Weighted clusters for the transverse-field Ising ferromagnet on the bond-decorated tungsten carbide net, h = 1.5

Spins 1/2 with Pauli matrices X, Y, Z sit on the infinite tungsten carbide net with an extra site on every bond. Its 3D cell has eight sites (A1, A2, B1 to B6), and B5(0,1,1) is B5 shifted by (0,1,1) cells. Each cell's twelve bonds are equivalent, with J = −1: A1–B1, A1–B2, A1–B3, A1–B4, A1–B5(0,1,1), A1–B6(−1,0,0), A2–B1, A2–B2(0,0,−1), A2–B3(1,0,−1), A2–B4(0,−1,0), A2–B5, A2–B6.
H = Σ J ZᵢZⱼ − h Σ Xᵢ counts each bond once, with h = 1.5. Bound the ground-state energy per site, e.

Bounds are rounded outwards (lower ones down, upper ones up), and a tiny safety margin can shift even round values. Gaps and percentages come from the printed numbers.

Let z be the mean of ⟨ZZ⟩ over the bonds and x(A), x(B) those of ⟨X⟩ over each letter's sites. Then e = −1.5 z − 0.375 x(A) − 1.125 x(B). A site's X term anticommutes with its half of its bonds, of norm 3 at an A site and 1 at a B site. Their squares add, so e ≥ −(1/4)√(1.5² + 3²) − (3/4)√(1.5² + 1²) ≥ −2.1907.

Any state bounds e from above. These repeat a unit along the given cell vectors, perhaps with commuting or disjoint gates on top, so that interval arithmetic can evaluate them on the infinite lattice.
optimized unit | repeated by | e ≤
eight unentangled spins | (1,0,0) (0,1,0) (0,0,1) | −1.9327
eight spins with 12 commuting gates exp(−iθSᶻSᶻ), one a bond, in local axes | (1,0,0) (0,1,0) (0,0,1) | −1.9376
one 16-site cluster | (1,1,−1) (1,0,0) (0,1,1) | −1.9361
one 16-site cluster joined by four 4-site gates | (1,1,−1) (1,0,0) (0,1,1) | −1.9383

For Anderson's cluster bound, spread one cell's total couplings, −12 for z, −3 for x(A) and −9 for x(B), over the matching terms in a cluster, to make an operator W. Averaged over its symmetry copies, ⟨W⟩ = 8e in the ground state, so e ≥ λ/8 for its lowest eigenvalue λ. The weights can be tuned, and other terms added with weights that cancel over equivalent places, since neither changes that average. These are six of 50 clusters tried with tuned weights, each the best trade-off of bound and simplicity in its size range, except V, picked as a weaker contrast:
I, a bond with two of its six neighbours and one further site: A1, B1, B2, A2, A2(0,0,1)
II, a bond with three of its six neighbours and two further sites: A1, B1, A2, B4, B6(−1,0,0), A2(−1,0,0), A2(0,1,0)
III, a bond with its six neighbours and one further site: A1, B1, B2, A2, A2(0,0,1), B4, B6(−1,0,0), B3, B5(0,1,1)
IV, A1 with its six neighbours and four further sites: A1, B1, B4, B6(−1,0,0), B2, B3, B5(0,1,1), A2(−1,0,0), A2(0,1,0), A2(−1,0,1), A2(0,1,1)
V, an octagon with two of its 16 neighbours and one further site: A1, B1, A2, B6, A1(1,0,0), B3(1,0,0), A2(0,0,1), B2, B4(0,−1,0), B5(0,0,1), A1(0,−1,0)
VI, A1 with its six neighbours and six further sites: A1, B1, B2, B3, B4, B6(−1,0,0), B5(0,1,1), A2, A2(−1,0,0), A2(0,1,0), A2(0,0,1), A2(−1,0,1), A2(0,1,1)

The table has certified lower bounds on e, with the number of free weights in brackets. The gap is from a row's best bound to the best trial state's energy, relative to that energy's magnitude, 1.9383.
cluster | sites | bonds | equal weights | tuned weights | added pair terms | added three-site terms | gap | seconds
I | 5 | 4 | −1.9803 | −1.9668 (2) | −1.9668 (4) | −1.9668 (6) | 1.5% | 0.1
II | 7 | 6 | −1.9762 | −1.9521 (2) | −1.9521 (4) | −1.9521 (6) | 0.71% | 0.2
III | 9 | 8 | −2.0125 | −1.9440 (4) | −1.9431 (17) | −1.9430 (61) | 0.24% | 4
IV | 11 | 10 | −2.0030 | −1.9412 (4) | −1.9406 (23) | −1.9405 (134) | 0.11% | 13
V | 11 | 12 | −1.9511 | −1.9476 (2) | −1.9476 (4) | −1.9476 (6) | 0.48% | 1
VI | 13 | 12 | −1.9829 | −1.9403 (2) | −1.9402 (4) | not run | 0.098% | 8
On VI, tuned weights close 96% of the gap from −1.9829 and added pair terms 0.22%. The 9 sites of III beat the 11 of V by 0.0046.

Number the sites of III from 1 to 9. Each row's terms share its weight evenly.
for | terms | equal weight | mean in a ground state of that W | tuned weight
z | 1–2, 1–3 | −3 | 0.777 | −4.4
z | 1–6, 1–7, 1–8, 1–9 | −6 | 0.672 | −6.1
z | 2–4, 3–5 | −3 | 0.671 | −1.5
x(A) | 1 | −1 | 0.237 | −2.7
x(A) | 4, 5 | −2 | 0.690 | −0.3
x(B) | 2, 3 | −3 | 0.568 | −4.5
x(B) | 6, 7, 8, 9 | −6 | 0.734 | −4.5
Equal weights let x(B) be 0.568 on site 2 but 0.734 on the equivalent site 6. Tuning gives these two terms the weights −2.3 and −1.1, and both means become 0.650 in a mixture of the tuned W's lowest states. With these rounded weights, interval Cholesky factorization proves W ≥ −15.5515, so e ≥ −1.9440.

That optimum still tells apart operators that the lattice makes equivalent. Added terms equalize the set below, the best of up to four tried, using two of the 13 further free weights.
added terms | mean beforehand | weight
Y₁Y₂, Y₁Y₃ | −0.077 | −0.6
Y₁Y₆, Y₁Y₇, Y₁Y₈, Y₁Y₉ | −0.066 | 0.6
Y₂Y₄, Y₃Y₅ | −0.079 | 0
The seven earlier weights are now −6.3, −3.8, −1.9, −2.6, −0.4, −6.2, −2.8. With this rounding, W ≥ −15.5482, so e ≥ −1.9436, a gain of 0.0004. The table's −1.9431 comes from a separate certificate, with all 17 free weights tuned to seven decimals.

The best lower bound is the table's entry for VI with added pair terms, whose certificate isn't printed. So −1.9402 ≤ e ≤ −1.9383. Quantum Monte Carlo on 1728 sites at temperature 1/10 gives an uncertified −1.9380 ± 0.0003, which is 0.0003 above the upper bound, but within its error of it.

Retuning cluster IV, without added terms, at other values of h gives these bounds, beside its uncertified means:
h | e ≥ | z | x(A) | x(B)
0 | −1.5001 | 1.00 | 0.00 | 0.00
0.5 | −1.5516 | 0.97 | 0.09 | 0.24
1 | −1.7015 | 0.87 | 0.19 | 0.46
2 | −2.2724 | 0.51 | 0.60 | 0.81
2.5 | −2.6868 | 0.32 | 0.80 | 0.91
3.5 | −3.6182 | 0.17 | 0.92 | 0.97
Used as a trial state at another h, the original ground state has energy e + (−0.25 x(A) − 0.75 x(B))(h − 1.5), which can't be below that row's bound. Since e ≤ −1.9383, h = 2 gives 0.25 x(A) + 0.75 x(B) ≤ (−2.2724 + 1.9383)/(−0.5) ≤ 0.669 and h = 1 gives 0.25 x(A) + 0.75 x(B) ≥ (−1.7015 + 1.9383)/0.5 ≥ 0.473.